Bose–Hubbard model on the kagome lattice at fixed chemical potential: moment bootstrap

Each site of the infinite kagome lattice (corner-sharing triangles) holds any number of bosons, n = b†b. A site has 4 neighbours.
H = −Σ_⟨ij⟩ (b_i†b_j + h.c.) + 6 Σ n_i(n_i − 1) − 2 Σ n_i.
Bound e, the lowest energy per site over all particle numbers.

Bounds and proved ranges are rounded outwards (lower ends down, upper ends up). Gaps come from the rounded bounds.

For a first lower bound, dropping (b_i − b_j)†(b_i − b_j) ≥ 0 from every bond leaves 6n(n − 1) − 6n on each site. For n = 0, 1, 2, … this convex function starts 0, −6, 0, 18, so e ≥ −6.

Trial states give the upper bounds −2.936 from a mean-field product with ⟨n⟩ = 0.85 and |⟨b⟩| = 0.75; −3.005 from a product of clusters of 3 sites.

The bootstrap works with the moments of a large periodic lattice's ground state, which stays a ground state when averaged over the space group, complex conjugation and the global phase. Let 1 be a neighbour of site 0, and average over the choices. Then
e = −2⟨n⟩ + 6⟨b†²b²⟩ − 4⟨b₀†b₁⟩.
Minimizing this under constraints that the ground state obeys gives a lower bound. For any operators O, the matrix ⟨O†O′⟩ is positive (positivity), and ⟨[H, O]⟩ = 0 (stationarity). As no O can lower the energy, the matrix G(O, O′) = ½⟨O†[H, O′] + O′†[H, O]⟩ is positive too (stability). For example,
G(b, b) = 2⟨n⟩ − 12⟨b†²b²⟩ + 4⟨b₀†b₁⟩
G(b†, b†) = −2 + 22⟨n⟩ + 12⟨b†²b²⟩ − 4⟨b₀†b₁⟩
G(n, n) = 4⟨b₀†b₁⟩
G(b², b²) = −8⟨b†²b²⟩ − 24⟨b†³b³⟩ + 8⟨b₀†²b₀b₁⟩
G(b†b², b†b²) = −10⟨b†²b²⟩ − 34⟨b†³b³⟩ − 12⟨b†⁴b⁴⟩ + 8⟨b₀†²b₀b₁⟩ + 4⟨b₀†³b₀²b₁⟩
G(b†², b†²) = 16 + 176⟨n⟩ + 152⟨b†²b²⟩ + 24⟨b†³b³⟩ − 16⟨b₀†b₁⟩ − 8⟨b₀†²b₀b₁⟩
G(b, b†b²) = −10⟨b†²b²⟩ − 12⟨b†³b³⟩ + 4⟨b₀†²b₀b₁⟩

The first rung is positivity for the operators 1, b₀², b₀³, and b, b† and n on site 0 and its 4 neighbours. Later rungs add stationarity and stability, which grow with the moments in use, and these groups of operators with their adjoints (not counting any that the first rung has):
hops (8 operators): b_i†b_j, n_j on bonds at site 0
far (44 operators): b within three steps
two-step (28 operators): b_i†b_k for two-step paths that contain site 0, other than the hops
cubics (42 operators): b_i, n_i b_i, n_i b_j, b_i†b_j² on the hops' bonds
pairs (17 operators): b_i², b_i b_j there
quartics (25 operators): b_i†²b_i², b_i†²b_i b_j, n_i n_j there
integers: ⟨O†(n₀ − m)(n₀ − m − 1)O′⟩ is positive, for m = 0…3 and O of degree 2 or less
Each dual certificate is checked in interval arithmetic. Its residual is controlled by a priori bounds ⟨b†ᵏbᵏ⟩ ≤ 1.5, 0.75, 0.44, 0.31, … for k = 1, 2, …, which follow from G(bᵏ, bᵏ) ≥ 0.

Each row keeps the earlier constraints. Where there was a choice, the first column shows the gap that each candidate would leave, and the best was taken. Gaps to −3.005 are relative to the size of the best trial state's hopping energy, which is 2.29.
gap if added | added | moments | largest matrix | e ≥ | gap | seconds (other candidates excluded)
– | first rung | 9 | 6 | −6.001 | 131% | 0.02
– | stationarity and stability | 15 | 6 | −6.001 | 131% | 0.02
hops 32%, far 131%, two-step 55%, cubics 24%, pairs 131%, quartics 125%, integers 131% | cubics | 66 | 26 | −3.562 | 24% | 0.03
hops 21%, far 21%, two-step 22%, pairs 22%, quartics 21%, integers 20% | integers | 105 | 26 | −3.455 | 20% | 0.06
hops 18%, far 15%, two-step 17%, pairs 20%, quartics 19% | far | 222 | 48 | −3.350 | 15% | 0.2
hops 14%, two-step 14%, pairs 14%, quartics 13% | quartics | 258 | 48 | −3.314 | 13% | 0.4
hops 12%, two-step 12%, pairs 13% | hops | 773 | 48 | −3.269 | 12% | 2
two-step 9.7%, pairs 11% | two-step | 861 | 67 | −3.226 | 9.7% | 2
– | pairs | 861 | 67 | −3.226 | 9.7% | 2
The last rung has 104 stationarity equations. Its gap is 20% without stability, 13% without cubics, 13% without quartics, 12% without hops, 12% without far, 11% without two-step, 9.9% without stationarity, 9.9% without integers and still 9.7% without pairs.

Some optimal moments of the first and last rungs follow. They are uncertified, and quantities at an optimum use their unrounded values. Extremizing a moment on the last rung, with the energy held below the best trial state's, proves a range for it. A dash marks a first-rung moment that isn't in e.
moment | first rung | last rung | proved range
⟨n⟩ | 1.00 | 0.89 | 0.76 to 1.01
⟨b†²b²⟩ | 0.00 | 0.16 | 0.08 to 0.22
⟨b₀†b₁⟩ | 1.00 | 0.60 | 0.44 to 0.66
⟨n₀n₁⟩ | – | 0.74 | 0.51 to 0.97
⟨b†³b³⟩ | – | 0.010 | 0.001 to 0.018
At the last optimum, G(b, b†b²)² ≤ G(b, b) G(b†b², b†b²) reads 0.565² ≤ 2.26 × 0.488. The bounds leave open whether the density is exactly 1. Maximizing e under the same constraints, with no trial state, gives e ≤ −2.077. In all, −3.226 ≤ e ≤ −3.005. Fitted to the last rung's moments, the operator A ≈ b₀ + 2.26n₀b₀ − 0.42 Σ_j b_j + 0.023n₀ Σ_j b_j − 0.22 Σ_j n_j b_j has ⟨A†A⟩ = 0.0040 before rounding, against 0.89 for its first term alone, so its square is a nearly tight constraint.

With stationarity, stability, cubics, integers and far added, at other chemical potentials:
coefficient of Σ n | e ≥ | trial state's e | ⟨n⟩
1 | −1.06 | −0.87 | 0.41 to 0.73
−5 | −6.51 | −5.93 | 0.94 to 1.27
−8 | −10.32 | −9.55 | 1.12 to 1.58